Local energies of the spin-(½, 3/2, ½) Ising branched chain with single-ion anisotropy and a field along x

Each cell n ∈ ℤ has spins aₙ, bₙ and cₙ of lengths ½, 3/2 and ½ (ħ = 1), and

H = Σₙ [−aᶻₙcᶻₙ − cᶻₙaᶻₙ₊₁ + 2 aᶻₙbᶻₙ − 0.25 (bᶻₙ)² − aˣₙ − bˣₙ − cˣₙ].

Bound the ground-state energy per cell, e, by Barta's inequality with Jastrow functions.

Bounds are rounded outwards (lower ones down, upper ones and ⟨H⟩ up), but values after ≈ are rounded to the nearest. Gaps come from the printed bounds.

No off-diagonal element in the z basis is positive. The ground state is then nonnegative, so for any ψ > 0, e is an average of the local energy Hψ/ψ per cell over configurations, and at least its minimum. For spins of length s and z component m, put ψ = φ Π √binomial(2s, s + m). A step from m to m ± 1 then contributes s ∓ m in place of a square root. A pattern lists the sites in the order a₁, b₁, c₁, a₂, … and repeats. Single and double arrows are m = ±½ and ±3/2.

For φ = 1 the local energy is −2.0625 on ↑⇑↑, −1.0625 on ↑⇑↓, −2.5625 on ↑↑↑, −1.5625 on ↑↑↓, −3.5625 on ↑↓↑, −5.0625 on ↑⇓↑ and −4.0625 on ↑⇓↓, and a search of all patterns finds nothing lower than −5.0625.

For φ = Πₙ u^((bᶻₙ)²), lowering aᶻₙ multiplies φ by 1; lowering bᶻₙ, by u^(−2bᶻₙ + 1); lowering cᶻₙ, by 1 (with the values before the move).

pattern | local energy | at u = 3/2
↑⇑↑ | −0.5625 − 1.5u⁻² | −1.2292
↑⇑↓ | 0.4375 − 1.5u⁻² | −0.2292
↑↑↑ | −2.0625 − 0.5u² | −3.1875
↑↑↓ | −1.0625 − 0.5u² | −2.1875
↑↓↑ | −3.0625 − 0.5u² | −4.1875
↑⇓↑ | −3.5625 − 1.5u⁻² | −4.2292
↑⇓↓ | −2.5625 − 1.5u⁻² | −3.2292

Each piece of the local energy depends on at most three consecutive spins, so a configuration is a path through overlapping words, and the lowest is a cycle. The table shows a few, including the lowest from a search of them all, the pattern ↑⇓↑, so e ≥ −203/48 ≈ −4.2292.

For φ = Πₙ u^(2 aᶻₙbᶻₙ) v^((bᶻₙ)²) w^(2 bᶻₙcᶻₙ) t^(2 cᶻₙaᶻₙ₊₁), lowering aᶻₙ multiplies φ by u^(−2bᶻₙ) t^(−2cᶻₙ₋₁); lowering bᶻₙ, by u^(−2aᶻₙ) v^(−2bᶻₙ + 1) w^(−2cᶻₙ); lowering cᶻₙ, by w^(−2bᶻₙ) t^(−2aᶻₙ₊₁).

pattern | local energy | at u = 7/10, v = 5/4, w = 8/9, t = 4/3
↑⇑↑ | 0.4375 − 0.5(u⁻³t⁻¹ + w⁻³t⁻¹) − 1.5u⁻¹v⁻²w⁻¹ | −2.7326
↑⇑↓ | 1.4375 − 0.5(u⁻³t + w³t) − 1.5u⁻¹v⁻²w | −2.1934
↑↑↑ | −0.0625 − u⁻¹w⁻¹ − 0.5(u⁻¹t⁻¹ + w⁻¹t⁻¹ + uv²w) | −3.1133
↑↑↓ | 0.9375 − 0.5(u⁻¹t + wt + uv²w⁻¹) − u⁻¹w | −2.4925
↑↓↑ | −1.0625 − 0.5(u⁻¹v²w⁻¹ + wt⁻¹ + ut⁻¹) − uw | −3.5361
↑⇓↑ | −2.5625 − 0.5(w³t⁻¹ + u³t⁻¹) − 1.5uv⁻²w | −3.5518
↑⇑↑↓⇓↓ | 0.9375 − 0.5(u⁻³t + w⁻³t) − 1.5u⁻¹v⁻²w⁻¹ | −3.4982
↑↓↑↑⇓↓ | −1.3125 − 0.25(u⁻¹v²w⁻¹ + w⁻³t + wt⁻¹ + ut + u³t⁻¹) − 0.75uv⁻²w⁻¹ − 0.5uw | −3.56832

With words of three spins, the search finds no cycle below the pattern ↑↓↑↑⇓↓, so e ≥ −3.5684.

A matrix-product state of bond dimension 32 gives e ≤ −3.344. Each row below optimizes one factor for every product of z components of its type and of even degree. Distances count places in the order above. The factors printed above were simplified, so a row of the same type can do better. A gap is the distance to −3.344 as a fraction of that bound's depth below the infinite-temperature energy of −0.3125.

products | factors | e ≥ | gap | some lowest patterns | ⟨H⟩ in ψ | time
one site | 1 | −4.214 | 29% | ↑⇓↑, ↓⇑↓, ↓↑↓ | −2.575 | 0.01 s
pairs, distance ≤ 1 | 4 | −3.546 | 6.7% | ↑↓↑, ↑⇓↑, ↓⇑↓ | −3.260 | 0.02 s
pairs, distance ≤ 2 | 7 | −3.465 | 4.0% | ↑⇑↓, ↑↓↑, ↑⇓↑ | −3.309 | 0.07 s
pairs, distance ≤ 3 | 10 | −3.453 | 3.6% | ↑⇓↑, ↑⇓↓, ↓⇑↑ | −3.309 | 0.08 s
pairs, distance ≤ 4 | 13 | −3.450 | 3.5% | ↑⇑↓, ↑↓↑, ↓⇓↑ | not computed | 0.3 s
degree ≤ 4, distance ≤ 1 | 6 | −3.521 | 5.8% | ↑↓↑, ↑⇓↑, ↓⇑↓ | −3.239 | 0.04 s
degree ≤ 4, distance ≤ 2 | 14 | −3.403 | 1.9% | ↑⇑↑, ↑↑↑, ↑↓↑ | −3.329 | 0.3 s

So local energies and that state give −3.403 ≤ e ≤ −3.344. The lower bound comes from the optimized factors of the row “degree ≤ 4, distance ≤ 2”, by a separate certificate that is not printed. For comparison, locally translation-invariant density matrices on five spins give e ≥ −3.358 (0.2 s), a gap of 0.014, which is 4.2 times narrower than the 0.059 of local energies. Altogether, with those density matrices, −3.358 ≤ e ≤ −3.344.